Which orbitals give the best lower bound from a few operators: one N–H σ bond and one N–N σ bond of cis-diazene with its N3–H4 bond stretched to 1.45 Å

cis-diazene (H₂N₂, SMILES [H]/N=N\[H], with its heavy atoms numbered from the left), with its N3–H4 bond stretched from 1.04 to 1.45 Å. Bond lengths in Å: N2–N3 1.20. We keep 4 electrons in 4 localized RHF/6-31G* orbitals, and freeze the other 12. Filled in the mean field: 1 = σ(N2–N3), 2 = σ(N3–H4). Empty: 3 = σ*(N3–H4), 4 = σ*(N2–N3).

Let a_p and b_p remove an up and a down electron from orbital p, and E_pq = a_p†a_q + b_p†b_q. Then H = Σ h_pq E_pq + ½ Σ (pq|rs) (E_pq E_rs − δ_qr E_ps) is defined by these rounded integrals, with h_pq = h_qp and (pq|rs) = (qp|rs) = (rs|pq). Any others are set to zero. That can drop small repulsion integrals, apart from their mean field, which we add to h. With that and the rounding, this H is only a model of the active space. Energies are in millihartree.
h11 = −2985, h22 = −2026, h33 = −1580, h44 = −1388, h12 = −125, h13 = −15, h14 = 156, h23 = −322, h24 = 51, h34 = 51
(11|11) = 902, (11|22) = 442, (11|33) = 457, (11|44) = 792, (22|22) = 586, (22|33) = 559, (22|44) = 436, (33|33) = 573, (33|44) = 459, (44|44) = 765
(12|12) = 22, (13|13) = 21, (14|14) = 179, (23|23) = 176, (24|24) = 19, (34|34) = 26
(11|12) = 5, (11|13) = −20, (11|14) = −4, (11|23) = 154, (11|24) = −30, (11|34) = 4, (22|12) = 26, (22|13) = 25, (22|14) = −84, (22|23) = 33, (22|24) = −6, (22|34) = −4, (33|12) = 14, (33|13) = 16, (33|14) = −85, (33|23) = 27, (33|34) = 6, (44|13) = −19, (44|23) = 154, (44|24) = −20, (44|34) = 10
(12|13) = 18, (12|14) = −14, (12|23) = 14, (12|24) = −15, (12|34) = −19, (13|14) = −6, (13|23) = −5, (13|24) = −14, (13|34) = −18, (14|23) = −54, (14|24) = −9, (14|34) = −14, (23|24) = −7, (23|34) = 10, (24|34) = 19

E₀ is the lowest energy of this finite-basis H for 4 electrons with total spin 0. ⟨H⟩ is linear in the moments γ_pq = ⟨E_pq⟩ and Γ(pq|rs) = ⟨E_pq E_rs⟩ − δ_qr γ_ps, the spin-free one- and two-electron reduced density matrices (RDMs). As H is real, we can take the state to be real, with γ_pq = γ_qp and Γ(pq|rs) = Γ(rs|pq) = Γ(qp|sr). Minimizing ⟨H⟩ over all values of the moments that meet a chosen set of necessary conditions is a semidefinite program, and gives a lower bound (the variational 2-RDM method, or bootstrap).

Our operators are the excitations E_pq, the triplet excitations M_pq = √6 b_p†a_q, the singlet pairs S_pq = b_q a_p + b_p a_q, the triplet pairs T_pq = √6 a_q a_p, the hole pairs S† and T†, and c_p = √2 a_p and c†. The square roots only clear fractions. Averaging a state over all directions of its spin leaves γ and Γ unchanged, so we always do so, for trial states too. Then γ and Γ determine the averages of our operators' products. Normal ordering gives
⟨E_pq†E_rs⟩ = δ_pr γ_qs + Γ(qp|rs)
⟨M_pq†M_rs⟩ = 3δ_pr γ_qs − Γ(qp|rs) − 2Γ(qs|rp)
⟨S_pq†S_rs⟩ = Γ(pr|qs) + Γ(ps|qr)
For holes, add 2δ_pq w_rs + 2δ_rs w_pq − δ_ps w_rq − δ_rq w_ps to each Γ(pq|rs), where w = δ − γ.

The N-representability conditions that we impose are:
- Sum rules, two for the number of electrons and one for the total spin: Σ γ_pp = 4, Σ_r Γ(pq|rr) = 3γ_pq and Σ_r Γ(pr|rq) = 0.
- Box bounds: 0 ≤ γ_pp ≤ 2, 0 ≤ Γ(pp|qq) ≤ 4, and any other γ is within ±1 and Γ within ±2.
- ⟨A†A⟩ ≥ 0 for each single operator A above.
- The square O†O has ⟨O†O⟩ ≥ 0 for every real combination O of the operators in a chosen basis, so that their moment matrix ⟨A†B⟩ is positive semidefinite. It has a block for each type of operator, and the constant 1 counts as type E. Complete blocks give the P (S, T), Q (S†, T†) and G (E, M) conditions.

This H is small enough to diagonalize, so we do that first. To make a trial state, we take the main kets of the exact lowest state, and optimize and round their amplitudes. This trial state, which we don't normalize, gives an upper bound. In its kets, pq creates the singlet pair a_p†b_q† + a_q†b_p†, and pp creates a_p†b_p†.
ψ = 200|11 22⟩ − 36|11 33⟩ − 12|22 44⟩ + 2|11 34⟩ − 2|12 33⟩ − 2|12 34⟩ + 2|14 23⟩ + 2|33 44⟩ − |11 44⟩ − |12 44⟩ − |22 33⟩
Its energy is U ≈ −6856.227, and its correlation energy, counted from its first ket, is 46. The orbitals hold 1.99, 1.94, 0.06 and 0.01 electrons. By the gap we mean U minus the lower bound, and by a gain or loss a rise or fall of the lower bound. We also solve with complete blocks beforehand, and use that bound and E₀ to judge our progress and decide when to stop.

We start with these operators in the basis:
Complete blocks: S, T
The bound is then −7013.6.

A complete block is the same condition in any orbitals, but a few operators are not, and nor are the box bounds. We add up to 14 operators in these orbitals, and then start again in atom-centred orbitals that span the same space. To set that budget, we made a first run in each set of orbitals, not shown here. Each could go past 14 operators while its gap was still large, but had to stop once it had 26 or more. They added 15 and 14 respectively. We took the smallest number, but at least 14. At each step we look for single operators or small groups that would rule out the current minimizer, and shortlist them, mainly by cheap estimates that use ψ. We try each candidate by solving again, and keep the one that raises the bound most per operator. Those that we show or work through are picked afterwards: the winner, and a sample that favours large gains and violations. Choices are made before rounding, and ties or very near ties are broken arbitrarily. Gains, losses and computed bounds follow from the rounded gaps, so a very small gain or loss shows as zero. Moments, matrix entries, weights and other diagnostics are each rounded from unrounded values, so they can disagree in the last digits, or show as zero when small. Numbers are computed in floating point unless they are called proved. Proved bounds are rounded outwards, and the windows between them come from the printed numbers, as do percentages. By the minimizer we mean the optimal moments, taken near their analytic centre if they aren't unique.

The dual solution is a certificate: it writes ⟨H⟩ as the bound plus nonnegative terms, such as weighted squares. A term's slack is its value in ψ, so the slacks add up to the gap and show where the bound, or ψ, falls short. In a tight certificate, an operator's square can therefore have a large weight only if the operator nearly annihilates ψ. A certificate's split into squares isn't unique, so squares that we quote in different places can come from different splits.

Step 1. The gap is 157.4. We try 22 candidates, and show 9.
Slack in each block or other part of the certificate, leaving out any that rounds to zero: single operators 2, S 134, T 21.
Terms with most slack, taking at most one from each block: the square of S13 − 0.63 S14 − 0.6 S44 + 0.5 S12 + … with weight 59 has 73; the square of T34 + 0.47 T14 − 0.46 T23 + 0.19 T24 + … with weight 115 has 16.
(a) The minimizer has Γ(12|12) = −1.91 (0.00 in ψ; coefficient 22 in ⟨H⟩, counting every term with this moment), Γ(12|22) = −1.21 (0.00 in ψ; coefficient 52 in ⟨H⟩), γ11 = 1.97, γ12 = 0.02, γ22 = 1.92, Γ(12|21) = −1.89 and Γ(22|22) = 1.86. For O = E12 + E21 + 0.4 E22,
⟨O†O⟩ = [γ22 + Γ(12|21)] + [γ11 + Γ(12|21)] + 0.16[γ22 + Γ(22|22)] + 2Γ(12|12) + 0.8Γ(12|22) + 0.8[γ12 + Γ(12|22)] = 0.03 + 0.08 + 0.60 − 3.82 − 0.97 − 0.95 = −5.03, against 0.70 in ψ.
Adding E12, E21 and E22 gains 55.2.
(b) The minimizer has Γ(11|11) = 1.96. For O = S11† + S22†,
⟨O†O⟩ = [4 − 4γ11 + 2Γ(11|11)] + [4 − 4γ22 + 2Γ(22|22)] + 4Γ(12|12) = 0.04 + 0.04 − 7.64 = −7.56, against 0.15 in ψ.
Adding S11† and S22† gains 45.6.
(c) The minimizer has Γ(11|22) = 3.82. For O = M12 − M21,
⟨O†O⟩ = [3γ22 − 2Γ(11|22) − Γ(12|21)] + [3γ11 − 2Γ(11|22) − Γ(12|21)] + 6Γ(12|12) = 0.01 + 0.16 − 11.46 = −11.29, against 0.2 in ψ.
Adding M12 and M21 gains 46.0.
Gains from other candidates: E11, E12 and E21 → 57.0; E12 and E21 → 44.7; M12 and M22 → 29.0; M21 and M22 → 27.4; S12† and S22† → 28.6; S22† and S23† → 9.4.
We keep M12 and M21. Since M21 puts an electron into the nearly full σ(N3–H4), it nearly annihilates ψ, and its square averages to only 0.19 there. The new certificate has M21 in the square of M12 − 0.05 M21, with weight 90.

If a square averages to −v at the minimizer, forcing it up to zero should raise the bound by about kv²/2, where k is its stiffness. A new operator often gains more than that, since it allows other squares too. One extra solve gives the stiffness of every square: 1/k = gᵀ(∇²Φ)⁻¹g, where g is the gradient of that average with respect to the independent moments, and Φ = −μ Σ log det is the interior-point solver's barrier, summed over the blocks and scalar inequalities, at the central path's point with μ = gap/200. These estimates can be a poor guide, so we leave them out of a step's table, or its set of worked examples, if that has an estimate far above the gap.

Step 2. The gap is 111.4. We try 23 candidates, and show 10.
Terms with most slack: the square of S13 − 0.54 S14 + 0.51 S12 − 0.36 S44 + … with weight 83 has 66; the square of T34 − 0.49 T23 + 0.27 T24 + 0.17 T13 + … with weight 118 has 16.
(a) The minimizer has Γ(12|22) = −0.86 (0.00 in ψ; coefficient 52 in ⟨H⟩), γ22 = 1.89, Γ(11|22) = 3.76, Γ(12|21) = −1.86 and Γ(22|22) = 1.85. For O = M12 − M22,
⟨O†O⟩ = [3γ22 − 2Γ(11|22) − Γ(12|21)] + [3γ22 − 3Γ(22|22)] + 6Γ(12|22) = 0.01 + 0.12 − 5.16 = −5.03, against 0.03 in ψ.
Adding M22 would give the enlarged matrix the lowest eigenvalue −3.6, whose eigenvector's square has stiffness 5.5, which suggests a gain of 36. It gains 18.8.
(b) The minimizer has Γ(11|12) = 0.86 (0.00 in ψ; coefficient 10 in ⟨H⟩), γ11 = 1.96, γ12 = 0.02 and Γ(11|11) = 1.93. For O = M11 + M12,
⟨O†O⟩ = [3γ11 − 3Γ(11|11)] + [3γ22 − 2Γ(11|22) − Γ(12|21)] + 2[3γ12 − 3Γ(11|12)] = 0.09 + 0.01 − 5.04 = −4.94, against 0.03 in ψ.
Adding M11 would give eigenvalue −3.5 and stiffness 6.0, so we expect 37. It gains 18.8.
(c) For O = S11† − S12†,
⟨O†O⟩ = [4 − 4γ11 + 2Γ(11|11)] + [2 − γ11 − γ22 + Γ(11|22) + Γ(12|21)] − 2[2Γ(11|12) − 2γ12] = 0.02 + 0.05 − 3.36 = −3.29, against 0.02 in ψ.
Adding S11† and S12† would give eigenvalue −1.7 and stiffness 28, so we expect 40. They gain 19.0.
Gains from other candidates: E11, E12 and E22 → 19.0; E11, E21 and E22 → 16.2; M13 → 16.0; M14 → 4.0; M24 → 2.6; M32 → 3.5; S11†, S12† and S22† → 19.1.
We keep M22, which flips the spin in σ(N3–H4).

Step 3. The gap is 92.6. We try 22 candidates, and show 9.
Slack by part: single operators 1, M 1, S 73, T 18.
(a) The minimizer has Γ(11|23) = −0.43 (0.00 in ψ; coefficient 308 in ⟨H⟩), γ22 = 1.85, γ23 = −0.11, γ33 = 0.15, Γ(11|22) = 3.69, Γ(11|33) = 0.26, Γ(12|21) = −1.84, Γ(12|31) = −0.10 and Γ(13|31) = −0.08. For O = M12 − M13,
⟨O†O⟩ = [3γ22 − 2Γ(11|22) − Γ(12|21)] + [3γ33 − 2Γ(11|33) − Γ(13|31)] − 2[3γ23 − 2Γ(11|23) − Γ(12|31)] = 0.01 + 0.01 − 1.26 = −1.24, against 0.03 in ψ.
Adding M13 would give eigenvalue −0.68 and stiffness 320, so we expect 74. It gains 41.2.
(b) The minimizer has γ23 = −0.11 (0.00 in ψ; coefficient −644 in ⟨H⟩) and Γ(22|23) = 0.12 (0.00 in ψ; coefficient 66 in ⟨H⟩). For A = S22†, B = S23† and C = S33†,
⟨A†A⟩ = 4 − 4γ22 + 2Γ(22|22) = 0.24
⟨A†B⟩ = −2γ23 + 2Γ(22|23) = 0.47, ⟨B†B⟩ = 2 − γ22 − γ33 + Γ(22|33) + Γ(23|32) = 0.04
⟨A†C⟩ = 2Γ(23|23) = −0.88, ⟨B†C⟩ = −2γ23 + 2Γ(23|33) = 0.16, ⟨C†C⟩ = 4 − 4γ33 + 2Γ(33|33) = 3.63
So O = A − B + 0.3C has ⟨O†O⟩ = −1.0, against 0.06 in ψ.
Adding S22†, S23† and S33† would give eigenvalue −0.46 and stiffness 420, so we expect 44. They gain 32.0.
(c) For O = E12 + 0.9 E13,
⟨O†O⟩ = [γ22 + Γ(12|21)] + 0.81[γ33 + Γ(13|31)] + 1.8[γ23 + Γ(12|31)] = 0.01 + 0.06 − 0.38 = −0.31, against 0.010 in ψ.
Adding E12 and E13 would give eigenvalue −0.17 and stiffness 1900, so we expect 27. They gain 20.2.
Gains from other candidates: M23 → 30.3; M42 → 0.4; M44 → 0.8; S11† and S44† → 6.0; S12† and S13† → 28.9; S12† and S23† → 4.4.
We keep M13, which moves an electron from σ*(N3–H4) to σ(N2–N3) and flips its spin. Since M13 puts an electron into the nearly full σ(N2–N3), it nearly annihilates ψ, and its square averages to only 0.0036 there. The new certificate has M13 in the square of M13 − 0.92 M12 − 0.48 M22 − 0.1 M21, with weight 44, and its cross terms with M13 supply 161 of the coefficient 308 of Γ(11|23) in ⟨H⟩.

Step 4. The gap is 51.4. We try 22 candidates, and show 7.
Slack by part: M 3, S 29, T 19.
Terms with most slack: the square of T34 + 0.16 T24 + 0.13 T12 − 0.09 T14 + … with weight 151 has 13; the square of S24 − 0.71 S44 + 0.69 S34 − 0.3 S14 + … with weight 139 has 13.
The off-diagonal moments that lower the minimizer's energy most, relative to ψ, are Γ(14|23) = 0.45 (0.06 in ψ; coefficient −108 in ⟨H⟩), Γ(14|22) = 0.15 (0.00 in ψ; coefficient −168 in ⟨H⟩) and Γ(14|14) = −0.24 (−0.12 in ψ; coefficient 179 in ⟨H⟩).
add | lowest eigenvector of the enlarged matrix | eigenvalue −v | eigenvector's square in ψ | k | kv²/2 | gain
E12, E23, E41 | 0.7 E23 + 0.7 E12 − 0.2 E41 | −0.26 | 0.078 | 360 | 12 | 4.4
M14 | 0.7 M14 + 0.6 M22 + 0.3 M12 + 0.2 M21 + … | −0.27 | 0.023 | 230 | 8.4 | 11.6
M23 | 0.7 M12 − 0.7 M23 − 0.08 M22 − 0.05 M13 + … | −0.61 | 0.093 | 45 | 8.4 | 3.8
M24 | 0.7 M24 + 0.5 M21 − 0.4 M22 + 0.2 M12 + … | −0.30 | 0.053 | 170 | 7.7 | 8.1
M34 | 0.6 M21 + 0.6 M34 − 0.5 M13 − 0.3 M22 + … | −0.034 | 0.087 | 1100 | 0.6 | 0.7
M42 | 0.6 M13 − 0.6 M22 + 0.4 M12 + 0.1 M42 + … | −0.10 | 0.089 | 1000 | 5.0 | 4.1
S13†, S22† | 0.7 S13† + 0.7 S22† | −0.41 | 0.061 | 100 | 8.4 | 3.2
We keep M14, which moves an electron from σ*(N2–N3) to σ(N2–N3) and flips its spin.

In tables, O combines the new operators, and perhaps some already in the basis, so that its square has a negative average at the minimizer.

Steps 5 to 11, showing only what we keep:
step | gap | add | O | ⟨O†O⟩ | in ψ | gain
5 | 39.8 | E14, E23, E32 | E14 − 0.8 E23 − 0.4 E32 | −0.26 | 0.11 | 17.9
6 | 21.87 | E41 | E14 − 0.1 E32 + 0.1 E41 | −0.023 | 0.013 | 8.34
7 | 13.53 | M11 | M11 − M13 | −0.18 | 0.008 | 2.14
8 | 11.39 | M41 | M14 − 0.5 M11 − 0.1 M41 | −0.039 | 0.011 | 2.01
9 | 9.38 | M34 | M13 − 0.8 M34 − 0.6 M22 | −0.024 | 0.019 | 0.78
10 | 8.60 | M23 | M12 − 0.4 M23 | −0.043 | 0.052 | 0.69
11 | 7.91 | M24 | M12 + 0.9 M24 | −0.15 | 0.025 | 0.67

With 14 operators added, the bound is −6863.47 and the gap is 7.24.

The sum-of-squares certificate for the conditions that we chose, rounded to rational numbers and verified in exact arithmetic, proves E₀ ≥ −6863.47. These are some of its main squares:
weight | operator | slack
480 | E14 − 0.12 E23 + 0.09 E41 − 0.06 E32 | 0.6
161 | E23 + 0.19 E32 − 0.04 E41 | 0.1
146 | S33 + 0.19 S22 + 0.05 S14 + 0.03 S11 + … | 0.5
To see why E14 and E41 go together, note that E14|22 44⟩ = E41|11 22⟩. These kets have amplitudes −12 and 200 in ψ, so they cancel in E14 + 0.06 E41. Its square averages to 0.0018 in ψ, against 0.0089 for E14 alone.
Note that E23|11 33⟩ = E32|11 22⟩. These kets have amplitudes −36 and 200 in ψ, so they cancel in E23 + 0.18 E32. Its square averages to 0.0022 in ψ, against 0.065 for E23 alone.
Note that S33|11 33⟩ = S22|11 22⟩. These kets have amplitudes −36 and 200 in ψ, so they cancel in S33 + 0.18 S22. Its square averages to 0.0009 in ψ, against 0.13 for S33 alone.

With the trial state, we have proved −6863.47 ≤ E₀ ≤ −6856.22, a window of 7.25, or 16% of ψ's correlation energy. Our earlier diagonalization gave E₀ ≈ −6856.39, so the lower bound is off by 7.08 and the upper by 0.17.

Now take atom-centred orbitals. In terms of the first set of orbitals χ, they are:
1 = sp(N2→N3) ≈ 0.71χ1 + 0.71χ4
2 = sp(N3→N2) ≈ 0.71χ1 − 0.71χ4
3 = sp(N3→H4) ≈ 0.74χ2 + 0.68χ3
4 = s(H4) ≈ 0.68χ2 − 0.74χ3
The integrals are rounded afresh, so E₀ may change a little:
h11 = −2029, h22 = −2347, h33 = −2144, h44 = −1459, h12 = −795, h13 = −19, h14 = −19, h23 = −150, h24 = −15, h34 = −191
(11|11) = 989, (11|22) = 634, (11|33) = 460, (11|44) = 264, (22|22) = 1001, (22|33) = 740, (22|44) = 325, (33|33) = 808, (33|44) = 394, (44|44) = 685
(12|12) = 20, (13|13) = 5, (14|14) = 3, (23|23) = 74, (24|24) = 2, (34|34) = 10
(11|12) = 33, (11|13) = −26, (11|14) = −15, (11|23) = 3, (11|24) = 9, (11|34) = −17, (22|12) = 36, (22|14) = −8, (22|24) = 15, (22|34) = −28, (33|13) = 16, (33|14) = −3, (33|23) = 26, (33|24) = 9, (33|34) = −12, (44|13) = 9, (44|23) = 18, (44|24) = −6, (44|34) = 12
(12|13) = −2, (12|23) = 3, (12|34) = 2, (14|23) = 4, (14|34) = 2, (23|24) = −5, (23|34) = 7

As before, we first diagonalize H, solve with complete blocks, and make a trial state:
ψ = 50|12 34⟩ + 44|22 34⟩ + 43|11 34⟩ + 38|12 33⟩ + 36|11 33⟩ + 32|22 33⟩ + 30|12 44⟩ + 29|22 44⟩ + 24|11 44⟩ − 4|14 33⟩ − 3|14 22⟩ − 3|24 33⟩ + 2|11 24⟩ + |13 44⟩ + |14 23⟩
Its energy is U ≈ −6853.857, and its correlation energy, counted from the determinant of its most occupied natural orbitals, is 46. The orbitals hold 0.99, 1.01, 1.08 and 0.92 electrons.

With the same starting basis, the bound is −7404.

Step 1. The gap is 550. We try 22 candidates, and show 10.
Off the diagonal, the energy is lowered most by Γ(12|22) = 0.02 (0.50 in ψ; coefficient 72 in ⟨H⟩), Γ(11|12) = 0.02 (0.49 in ψ; coefficient 66 in ⟨H⟩) and Γ(22|34) = 1.47 (0.94 in ψ; coefficient −56 in ⟨H⟩).
add | eigenvector | −v | in ψ | k | kv²/2 | gain
E21, E34, E44 | 0.7 E21 − 0.5 E34 − 0.5 E44 | −1.1 | 0.35 | 910 | 551 | 250
M14, M23 | 0.7 M14 + 0.7 M23 | −2.9 | 0.10 | 170 | 715 | 267
M14, M23, M24 | 0.7 M14 + 0.5 M24 + 0.5 M23 | −4.1 | 0.16 | 100 | 841 | 365
M14, M24 | 0.7 M24 + 0.7 M14 | −2.9 | 0.01 | 210 | 883 | 345
M31, M41 | 0.7 M31 + 0.7 M41 | −2.9 | 0.11 | 180 | 757 | 320
M31, M42 | 0.7 M42 + 0.7 M31 | −2.9 | 0.14 | 180 | 757 | 314
S11†, S12† | 0.7 S11† + 0.7 S12† | −1.9 | 0.01 | 490 | 884 | 360
S11†, S12†, S22† | 0.7 S12† + 0.5 S11† + 0.5 S22† | −2.7 | 0.03 | 230 | 838 | 398
S12†, S22† | 0.7 S12† + 0.7 S22† | −1.9 | 0.01 | 260 | 469 | 273
S34†, S44† | 0.7 S44† + 0.7 S34† | −1.9 | 0.03 | 460 | 830 | 331
We keep S11† and S12†. The operator S12† + S11† puts an electron into the bonding combination of sp(N3→N2) and sp(N2→N3), φ2 + φ1 (where φ_p is orbital p), which already holds 1.99 electrons. So its square averages to only 0.016 in ψ, against 1.1 for S12† alone. The new certificate has S12† in the square of S12† + 0.93 S11†, with weight 137, and its cross terms with S12† supply −513 of the coefficient −1590 of γ12 in ⟨H⟩.

Step 2. The gap is 189.6. We try 22 candidates, and show 8.
Off the diagonal, the energy is lowered most by Γ(23|23) = −0.26 (0.00 in ψ; coefficient 74 in ⟨H⟩), Γ(23|44) = −0.39 (0.05 in ψ; coefficient 36 in ⟨H⟩), Γ(12|22) = 0.29 (0.50 in ψ; coefficient 72 in ⟨H⟩) and Γ(23|33) = −0.24 (0.03 in ψ; coefficient 52 in ⟨H⟩).
add | eigenvector | −v | in ψ | k | kv²/2 | gain
M13, M32, M42 | 0.7 M42 + 0.5 M32 − 0.5 M13 | −2.3 | 0.54 | 160 | 423 | 76.6
M14, M24, M32 | 0.7 M24 + 0.5 M14 − 0.4 M32 | −2.0 | 0.27 | 190 | 380 | 83.4
S13† | 0.6 S12† − 0.6 S13† + 0.5 S11† | −0.55 | 0.19 | 110 | 17 | 21.3
S22† | 0.8 S22† + 0.6 S12† + 0.1 S11† | −0.91 | 0.040 | 170 | 70 | 37.9
S22†, S33†, S34† | 0.5 S12† + 0.5 S22† + 0.5 S34† + 0.4 S33† + … | −2.2 | 0.08 | 230 | 557 | 86.5
S22†, S34† | 0.6 S12† + 0.6 S22† + 0.5 S34† + 0.3 S11† | −1.5 | 0.32 | 420 | 473 | 82.1
S33†, S34† | 0.5 S12† + 0.5 S34† + 0.5 S11† + 0.5 S33† | −1.7 | 0.08 | 190 | 275 | 28.1
S34†, S44† | 0.6 S44† + 0.5 S34† + 0.4 S12† + 0.4 S11† | −1.8 | 0.02 | 280 | 454 | 82.3
We keep S34† and S44†. The operator S34† + 0.9 S44† puts an electron into the bonding combination of sp(N3→H4) and s(H4), φ3 + 0.9φ4, which already holds 1.93 electrons. So its square averages to only 0.13 in ψ, against 1.3 for S34† alone. The new certificate has S34† in the square of S44† + 0.83 S34† + 0.15 S12† + 0.15 S11†, with weight 60, and its cross terms with S34† supply −200 of the coefficient −382 of γ34 in ⟨H⟩.

Step 3. The gap is 107.3. We try 22 candidates, and show 6.
Off the diagonal, the energy is lowered most by Γ(23|33) = −0.31 (0.03 in ψ; coefficient 52 in ⟨H⟩), Γ(11|13) = 0.29 (0.01 in ψ; coefficient −52 in ⟨H⟩), Γ(23|23) = −0.17 (0.00 in ψ; coefficient 74 in ⟨H⟩) and Γ(23|44) = −0.28 (0.05 in ψ; coefficient 36 in ⟨H⟩).
add | O | ⟨O†O⟩ | in ψ | gain
M11, M13, M23 | M13 + 0.9 M23 + 0.7 M11 | −2.3 | 0.85 | 39.5
M33, M34 | M34 − 0.5 M33 | −0.14 | 0.029 | 6.1
S13† | S11† + S12† − S13† | −1.8 | 0.54 | 48.2
S13†, S23†, S33† | S33† + 0.7 S13† + 0.7 S23† + 0.7 S34† | −3.3 | 0.03 | 73.2
S23† | S11† − S23† + 0.9 S12† | −1.6 | 0.40 | 44.6
S23†, S24† | S11† + 0.9 S12† − 0.9 S23† − 0.8 S24† | −3.1 | 0.04 | 44.8
We keep S13†, which puts a singlet pair into sp(N2→N3) and sp(N3→H4).

Step 4. The gap is 59.1. We try 22 candidates, and show 6.
Slack by part: S 37, S† 4, T 18.
Terms with most slack: the square of S22 − 0.66 S12 + 0.63 S33 + 0.51 S14 + … with weight 87 has 17; the square of T14 − 0.7 T24 + 0.56 T23 − 0.46 T13 + … with weight 76 has 13; the square of S11† + 0.87 S12† − 0.47 S44† − 0.32 S34† + … with weight 69 has 3.6.
Off the diagonal, the energy is lowered most by Γ(23|23) = −0.13 (0.00 in ψ; coefficient 74 in ⟨H⟩), γ23 = 0.074 (0.045 in ψ; coefficient −300 in ⟨H⟩), Γ(12|22) = 0.41 (0.50 in ψ; coefficient 72 in ⟨H⟩) and Γ(23|33) = −0.08 (0.03 in ψ; coefficient 52 in ⟨H⟩).
add | eigenvector | −v | in ψ | k | kv²/2 | gain
M13, M23, M31 | 0.7 M13 + 0.6 M23 − 0.3 M31 | −0.58 | 0.17 | 53 | 8.9 | 9.9
M13, M23, M32 | 0.7 M13 + 0.6 M23 − 0.3 M32 | −0.57 | 0.14 | 67 | 11 | 10.4
M14, M24 | 0.8 M24 + 0.6 M14 | −0.054 | 0.072 | 420 | 0.6 | 0.8
M31, M42 | 0.7 M31 + 0.7 M42 | −0.14 | 0.13 | 260 | 2.5 | 2.4
S22† | 0.7 S22† + 0.6 S12† − 0.2 S13† + 0.2 S34† + … | −0.38 | 0.022 | 130 | 9.4 | 10.1
S33† | 0.8 S33† + 0.4 S34† + 0.3 S11† + 0.3 S12† + … | −0.56 | 0.023 | 88 | 14 | 14.1
We keep S33†, which puts a singlet pair into sp(N3→H4). The operator S33† + 0.9 S34† puts an electron into the bonding combination of sp(N3→H4) and s(H4), φ3 + 0.9φ4, which already holds 1.93 electrons. So its square averages to only 0.12 in ψ, against 0.50 for S33† alone. The new certificate has S33† in the square of S33† + 0.75 S34† + 0.27 S11† + 0.25 S44† + …, with weight 29, and its cross terms with S33† supply −86 of the coefficient −382 of γ34 in ⟨H⟩.

Step 5. The gap is 45.0. We try 22 candidates, and show 10.
add | eigenvector | −v | in ψ | k | kv²/2 | gain
E11, E13, E23 | 0.8 E13 + 0.6 E23 − 0.1 E11 | −0.025 | 0.025 | 3900 | 1.2 | 1.6
E13, E21, E23 | 0.8 E13 + 0.6 E23 − 0.08 E21 | −0.018 | 0.021 | 3300 | 0.5 | 0.7
E13, E23 | 0.8 E13 + 0.6 E23 | −0.0083 | 0.018 | 3400 | 0.1 | 0.2
M11, M21 | 0.8 M21 + 0.6 M11 | −0.059 | 0.019 | 700 | 1.2 | 1.6
M11, M21, M23 | 0.8 M21 + 0.6 M11 + 0.1 M23 | −0.095 | 0.047 | 360 | 1.6 | 2.4
M12, M21 | 0.7 M21 + 0.7 M12 | −0.032 | 0.010 | 630 | 0.3 | 0.4
M21, M22 | 0.8 M21 − 0.6 M22 | −0.020 | 0.020 | 1800 | 0.4 | 0.4
S14† | 0.6 S14† + 0.5 S33† + 0.5 S13† − 0.2 S11† + … | −0.23 | 0.027 | 280 | 7.4 | 7.3
S23† | 0.6 S23† + 0.5 S33† + 0.4 S13† − 0.3 S11† + … | −0.37 | 0.008 | 160 | 11 | 10.9
S24† | 0.6 S13† − 0.5 S11† − 0.5 S24† − 0.4 S12† + … | −0.11 | 0.029 | 420 | 2.5 | 3.8
We keep S23†, which puts a singlet pair into sp(N3→N2) and sp(N3→H4). The operator S23† + S13† puts an electron into the bonding combination of sp(N3→N2) and sp(N2→N3), φ2 + φ1, which already holds 1.99 electrons. So its square averages to only 0.0094 in ψ, against 0.44 for S23† alone. The new certificate has S23† in the square of S23† + 0.77 S13† + 0.54 S33† − 0.32 S11† + …, with weight 29, and its cross terms with S23† supply −61 of the coefficient −300 of γ23 in ⟨H⟩.

Step 6. The gap is 34.1. We try 22 candidates, and show 6.
Slack by part: S 15.8, S† 1.6, T 16.7.
Off the diagonal, the energy is lowered most by γ23 = 0.060 (0.045 in ψ; coefficient −300 in ⟨H⟩), Γ(23|23) = −0.05 (0.00 in ψ; coefficient 74 in ⟨H⟩) and Γ(12|12) = 0.37 (0.44 in ψ; coefficient 20 in ⟨H⟩).
add | eigenvector | −v | in ψ | k | kv²/2 | gain
E11, E12, E22, E44 | 0.6 E12 − 0.5 E11 − 0.5 E44 + 0.4 E22 | −0.10 | 0.10 | 1200 | 6.0 | 14.2
E12, E22, E34, E44 | 0.7 E44 − 0.6 E22 + 0.3 E34 − 0.3 E12 | −0.11 | 0.047 | 1200 | 7.3 | 12.6
M11, M12 | 0.8 M12 − 0.6 M11 | −0.0090 | 0.019 | 2900 | 0.1 | 0.1
M11, M21 | 0.8 M21 + 0.6 M11 | −0.021 | 0.019 | 890 | 0.2 | 0.2
S14† | 0.6 S11† − 0.5 S14† + 0.4 S12† − 0.3 S13† + … | −0.035 | 0.030 | 530 | 0.3 | 0.5
S22† | 0.6 S22† + 0.4 S34† + 0.4 S33† + 0.3 S12† + … | −0.17 | 0.008 | 120 | 1.7 | 2.4
We keep E11, E12, E22 and E44. The operator E12 − E11 takes an electron from the antibonding combination of sp(N3→N2) and sp(N2→N3), φ2 − φ1, which holds only 0.010 electrons. So its square averages to only 0.028 in ψ, against 1.6 for E12 alone. The new certificate has E12 in the square of E11 − 0.99 E12 + 0.34 E44 − 0.33 E22, with weight 164, and its cross terms with E12 supply −326 of the coefficient −1590 of γ12 in ⟨H⟩.

Steps 7 to 9, showing only what we keep:
step | gap | add | O | ⟨O†O⟩ | in ψ | gain
7 | 19.92 | E21 | E22 − 0.7 E11 + 0.7 E12 − 0.6 E21 − 0.4 E44 | −0.070 | 0.051 | 8.54
8 | 11.38 | S22† | S33† + 0.9 S22† + 0.7 S12† + 0.6 S34† | −0.64 | 0.026 | 4.59
9 | 6.79 | 1 | E11 − 0.45 E12 + 0.41 E21 + 0.13 E44 − 1.09 | −0.0021 | 0.0022 | 0.68

With 14 operators added, the bound is −6859.97 and the gap is 6.11.

The sum-of-squares certificate for the conditions that we chose, rounded to rational numbers and verified in exact arithmetic, proves E₀ ≥ −6859.97. These are some of its main squares:
weight | operator | slack
308 | E11 − 0.68 E12 + 0.66 E21 − 0.59 + … | 0.7
150 | S12 − 0.59 S11 − 0.57 S22 − 0.04 S33 + … | 0.2
99 | S12† + 0.59 S11† + 0.56 S22† + 0.07 S33† + … | 0.2

With the trial state, we have proved −6859.97 ≤ E₀ ≤ −6853.85, a window of 6.12, or 13% of ψ's correlation energy. Our earlier diagonalization gave E₀ ≈ −6854.77, so the lower bound is off by 5.20 and the upper by 0.92.

Each set of orbitals has its own trial state, and complete blocks would leave them gaps of 1.072 and 1.829. So to compare them, we give how far each gap is above that:
operators added, at most | localized orbitals | atom-centred orbitals
0 | 156.3 | 548
3 | 91.5 | 187.8
6 | 38.7 | 43.2
8 | 20.80 | 32.3
11 | 8.31 | 18.09
14 | 6.17 | 4.28